Certified correlations of the spin-(½, 3/2, ½) Heisenberg three-leg ladder

Each cell n ∈ ℤ has spins aₙ, bₙ and cₙ of lengths ½, 3/2 and ½ (ħ = 1), and

H = Σₙ [aₙ·aₙ₊₁ + bₙ·bₙ₊₁ + cₙ·cₙ₊₁ + 0.75 (aₙ·bₙ + bₙ·cₙ)].

Bound the mean of O = bₙ·bₙ₊₁, averaged over n, in every ground state, and then other correlations.

Bounds, including those on probabilities, are rounded outwards (lower ones down, upper ones up). Widths and probabilities come from the printed bounds.

The spectrum of O runs from −3.75 to 2.25. A matrix-product state of bond dimension χ = 48 has energy at most U = −4.6894 per cell. A ground state of H is a trial state for H + tΣₙO, so if that operator's energy is at least L(t), then t⟨O⟩ ≥ L(t) − U.

For t = −1, that operator is the sum of the translates of

K = a₁·a₂ + c₁·c₂ + 0.375 a₁·b₁ + 0.375 a₂·b₂ + 0.375 b₁·c₁ + 0.375 b₂·c₂.

The lowest sectors of K begin at −2.4344 for total spin 0, −2.346 for 1 and −2.116 for 2. The lowest is a root of 256λ⁴ + 640λ³ − 172λ² − 517λ + 3. So ⟨O⟩ ≤ (−2.435 + 4.6894)/(−1) ≤ −2.254.

Averaged over translations, any state's density matrix on the consecutive sites b₁, c₁, a₂, b₂, c₂, a₃, b₃, c₃, a₄ (written b₁…a₄) has equal marginals on its first and last six spins. Minimizing the energy over all such matrices, at round values of t picked with hindsight from the optimization below, gives:

t | L(t) | ⟨O⟩
−2 | −3.595 | ≤ −0.547
−1 | −2.229 | ≤ −2.460
−0.5 | −3.520 | ≤ −2.338
2 | −10.623 | ≥ −2.967
5 | −19.414 | ≥ −2.945
10 | −34.249 | ≥ −2.956

With t optimized for each side, and shown rounded, the interval closes as follows. Each row rests on separate certificates, which are not printed. At infinite t, H drops out, which leaves a bound on O alone, such as an end of its spectrum. Widths are fractions of the operator's spectral range.

best cluster tried of each length, by L(0) | L(0) | best t (lower, upper) | ⟨O⟩ | width | time
a₁…c₂ | −5.802 | ∞, −1.068 | −3.75 to −2.308 | 24% | 0.2 s
b₁…b₃ | −5.113 | 29.34, −1.017 | −2.997 to −2.362 | 11% | 0.5 s
a₁…b₃ | −5.022 | 10, −0.9939 | −2.981 to −2.415 | 9.4% | 1 s
b₁…a₄ | −4.894 | 4.5, −0.939 | −2.945 to −2.462 | 8.1% | 4 s

Without any U, b₁…a₄ allows −3.001 to 2.25; with U = −3.87499 (χ = 1), −3.001 to −1.690; with U = −4.39 (χ = 2), −2.986 to −2.172; with U = −4.516 (χ = 4), −2.973 to −2.290; with U = −4.638 (χ = 8), −2.955 to −2.409.

The same method bounds other means. The last two columns, from the density matrix that gives L(0) and from the trial state, are uncertified.

operator | spectral range | proved on b₁…a₄ | width | at L(0) | trial state
aₙ·aₙ₊₁ | 1 | −0.488 to −0.195 | 29% | −0.381 | −0.358
bₙ·bₙ₊₁ | 6 | −2.945 to −2.462 | 8.1% | −2.791 | −2.649
aₙ·bₙ | 2 | −1.188 to −0.324 | 43% | −0.901 | −0.883
cₙ·aₙ₊₁ | 1 | −0.443 to 0.022 | 47% | −0.217 | −0.214
aₙ·cₙ | 1 | −0.011 to 0.25 | 26% | 0.205 | 0.216
bₙ·aₙ₊₁ | 2 | 0.243 to 0.75 | 25% | 0.683 | 0.674
aₙ·bₙ₊₁ | 2 | 0.238 to 0.75 | 26% | 0.721 | 0.674
cₙ·aₙ₊₂ | 1 | −0.054 to 0.25 | 30% | 0.206 | 0.187
bₙ·aₙ₊₂ | 2 | −1.017 to −0.106 | 46% | −0.680 | −0.600

These averages over n have consequences. The spins bₙ and bₙ₊₁ are entangled for at least some n, as −2.462 < −2.25, the limit for separable states. The spins aₙ and bₙ add up to 1 with mean probability 53.7 to 96.9%. The signs of ⟨cₙ·aₙ₊₁⟩, ⟨aₙ·cₙ⟩ and ⟨cₙ·aₙ₊₂⟩ stay open.